A particle in a convex hexagon

The vertices are A(0, 0), B(1, 0), C(2, 1), D(2, 2), E(1, 2) and F(0, 1). Bound the lowest eigenvalue λ of the continuum −∇² with hard walls.

Bounds are rounded outwards (lower ones down, upper ones up), and mean energies are rounded up. Gaps and errors come from the printed bounds.

Each side has a linear function d that vanishes on it, and a point's distance from it is d/|∇d|.

side | function | length | value at (1, 1) | length/distance
AB | d₁ = y | 1 | 1 | 1
BC | d₂ = y + 1 − x | √2 | 1 | 2
CD | d₃ = 2 − x | 1 | 1 | 1
DE | d₄ = 2 − y | 1 | 1 | 1
EF | d₅ = x + 1 − y | √2 | 1 | 2
FA | d₆ = x | 1 | 1 | 1

The area is S = 3, the perimeter P = 6.8284, and the last column adds up to Q = 8.0000. As d₂ + d₅ = 2, the inradius is R ≤ 2/(√2 + √2) ≤ 0.7072. With j = 2.4048255… the first zero of J₀, the classical inequalities for convex regions give:

name | inequality | bound
Hersch | λ ≥ (π/2R)² | 4.933
Makai | λ ≥ (πP/4S)² | 3.195
Faber–Krahn | λ ≥ πj²/S | 6.056
Pólya–Szegő | λ ≤ j²Q/2S | 7.711
Pólya | λ ≤ (πP/2S)² | 12.79

Next, |∇ψ|² = (4/9)(∂xψ − ∂yψ)² + (1/9)(∂xψ + 2∂yψ)² + (1/9)(2∂xψ + ∂yψ)². The longest chords in these directions are 1×(1, −1) (between F and B), 1×(1, 2) (between E and A) and 1×(2, 1) (between F and D). On a chord t×v, the squared derivative along v costs at least π²/t², so λ ≥ π²(4/9 + 1/9 + 1/9) ≥ 6.579.

Barta's bound is the infimum of −∇²φ/φ for a positive φ. With φ = d₁^0.5 d₂^0.6 d₃^0.5 d₄^0.5 d₅^0.6 d₆^0.5 that ratio is

0.25/d₁² + 0.48/d₂² + 0.25/d₃² + 0.25/d₄² + 0.48/d₅² + 0.25/d₆² − 0.6/(d₁d₂) + 0.5/(d₁d₄) + 0.6/(d₁d₅) − 0.6/(d₂d₃) + 0.6/(d₂d₄) + 1.44/(d₂d₅) + 0.6/(d₂d₆) + 0.6/(d₃d₅) + 0.5/(d₃d₆) − 0.6/(d₄d₅) − 0.6/(d₅d₆).

Exact Bernstein coefficients on 10 triangles show it to be at least 4.39. At (1, 1), where d = (1, 1, 1, 1, 1, 1), it is 4.400. This bound is below Faber–Krahn's.

Crouzeix–Raviart elements prove λ₂ ≥ 13.1, so Temple's bound is mean − variance/(13.1 − mean). The trial states are d₁d₂d₃d₄d₅d₆ times a polynomial. The mean energy and variance below belong to the polynomial that is best for Temple, and Rayleigh's upper bound has its own.

degree | terms | mean | variance | Temple | Rayleigh | gap/Rayleigh | time
0 | 1 | 7.262 | 18.205 | 4.143 | 7.262 | 43% | 7 ms
1 | 3 | 7.262 | 18.205 | 4.143 | 7.262 | 43% | 8 ms
2 | 6 | 7.138 | 11.455 | 5.216 | 7.119 | 27% | 10 ms
4 | 15 | 7.141 | 8.14 | 5.774 | 7.086 | 19% | 20 ms
6 | 28 | 7.114 | 6.09 | 6.096 | 7.074 | 14% | 30 ms
8 | 45 | 7.099 | 4.742 | 6.308 | 7.0710 | 11% | 50 ms

Lehmann–Goerisch with 551 quintic finite-element functions gives 7.068052 ≤ λ ≤ 7.068068. Measured from the latter, Temple's error at degree 8 is about 260 times Rayleigh's. At F, with 135.0°, ψ grows as r^1.33, but these polynomials as r².